Bottom of the lowest band, from local energies, in a face-centred cubic lattice with space group F4̄3m

A particle in the infinite continuum has H = −∇² + V, where

V = −2.5 C₁ − 3 C₂ − 0.8 C₃
C₁ = cos x cos y cos z
C₂ = sin x sin y sin z
C₃ = cos 2x + cos 2y + cos 2z

Lengths are in units of a/2π and energies of (2πħ/a)²/2m, for a cube of side a. Reciprocal vectors G = (h, j, l) have integer entries that are all even or all odd, and |G|² = h² + j² + l². Bound the least energy E₀, which is measured from V's mean. “+ cyclic” adds the two images, under x → y → z → x, of all the terms before it in its sum.

Bounds are rounded outwards (lower ones down, upper ones up). Percentages come from the printed numbers.

Term by term V ≥ −(2.5×1 + 3×1 + 0.8×3) = −7.9, and subdividing the cell proves V ≥ v = −4.91. To improve on E₀ ≥ −4.91, write H = (∇ + ∇S)†·(∇ + ∇S) + ε, with S real and periodic. Here ε = V + ∇²S − |∇S|² is the local energy of exp(−S). The first term is nonnegative and annihilates exp(−S), so min ε ≤ E₀ ≤ max ε (Barta).

Build S from C₁, C₂ and C₃. Each symmetrized wave C below has −∇²C = tC, so its coefficient in ∇Cᵢ·∇Cⱼ is that in CᵢCⱼ times (tᵢ + tⱼ − t)/2.

wave | t | size at most
C₁ | 3 | 1
C₂ | 3 | 1
C₃ | 4 | 3
C₄ = cos(2x + 2y) + cos(2x − 2y) + cyclic | 8 | 6
C₅ = cos 3x cos y cos z + cyclic | 11 | 3
C₆ = sin 3x sin y sin z + cyclic | 11 | 3
C₇ = cos 2x cos 2y cos 2z | 12 | 1
C₈ = sin 2x sin 2y sin 2z | 12 | 1
C₉ = cos 4x + cos 4y + cos 4z | 16 | 3

C₁² = 1/8 + (1/8) C₃ + (1/16) C₄ + (1/8) C₇, so |∇C₁|² = 3/8 + (1/8) C₃ − (1/16) C₄ − (3/8) C₇
C₁C₂ = (1/8) C₈, so ∇C₁·∇C₂ = −(3/8) C₈
C₁C₃ = (3/2) C₁ + (1/2) C₅, so ∇C₁·∇C₃ = 3 C₁ − C₅
C₂² = 1/8 − (1/8) C₃ + (1/16) C₄ − (1/8) C₇, so |∇C₂|² = 3/8 − (1/8) C₃ − (1/16) C₄ + (3/8) C₇
C₂C₃ = −(3/2) C₂ + (1/2) C₆, so ∇C₂·∇C₃ = −3 C₂ − C₆
C₃² = 3/2 + C₄ + (1/2) C₉, so |∇C₃|² = 6 − 2 C₉

For S = s₁C₁ + s₂C₂ + s₃C₃, ε has mean −0.375 s₁² − 0.375 s₂² − 6 s₃², and its terms include C₁ times −2.5 − 3 s₁ − 6 s₁s₃, C₂ times −3 − 3 s₂ + 6 s₂s₃ and C₃ times −0.8 − 4 s₃ − 0.125 s₁² + 0.125 s₂².

The coefficients −5/6, −1 and −0.2 would make ∇²S cancel V. Tuned for a term-by-term estimate, S = −0.89 C₁ − 0.94 C₂ − 0.032 C₃ gives
ε = −0.6345315 − 0.00088 C₁ + 0.00048 C₂ − 0.6605625 C₃ + 0.10473125 C₄ + 0.05696 C₅ + 0.06016 C₆ − 0.0343125 C₇ + 0.62745 C₈ + 0.002048 C₉.
The waves add up to at most 3.6308 in size, so E₀ ≥ −4.266.

Tuned for the true minimum, S = −0.89 C₁ − 0.36 C₂ − 0.14 C₃ gives
ε = −0.4632375 − 0.5776 C₁ − 1.6176 C₂ − 0.3228125 C₃ + 0.05760625 C₄ + 0.2492 C₅ + 0.1008 C₆ + 0.2484375 C₇ + 0.2403 C₈ + 0.0392 C₉.
Subdivision proves −1.303 ≤ ε ≤ 2.65 everywhere.

Since min ε is concave in S, it can be maximized numerically, and then proved by subdivision. The listed waves join S in order of their terms' sizes in the last ε above. The shortfall is measured from the upper end of −0.8998 ≤ E₀ ≤ −0.8997, which Ritz's method and a Schur complement give in 906 fully symmetric functions (the ground state is positive, so it has that symmetry).

waves in S | rounded coefficients of C₁, C₂, C₃ | E₀ ≥ | relative shortfall | time
C₁, C₂ and C₃ | −0.89, −0.36, −0.14 | −1.303 | 45% | 0.6 s
+ C₄, C₅ | −0.88, −0.45, −0.17 | −1.161 | 29% | 2.1 s
+ C₆, C₇, C₈, C₉ | −1.1, −0.48, −0.16 | −1.030 | 14% | 0.6 s
+ 9 more from the previous row's ε | −1.1, −0.59, −0.18 | −0.938 | 4.3% | 0.8 s

Add one wave to C₁, C₂ and C₃ and optimize again. C₄ with a rounded coefficient of 0.0041 gives E₀ ≥ −1.275 (removing 6.9% of the shortfall), C₅ with 0.031 gives −1.165 (34%) and C₇ with 0.0088 gives −1.260 (11%). C₆, C₈ and C₉ each remove little or nothing.

Second-order perturbation theory gives −2.5²×(1/8)/3 − 3²×(1/8)/3 − 0.8²×(3/2)/4 ≈ −0.8754, which is provably too high, by about 2.7% of |E₀|.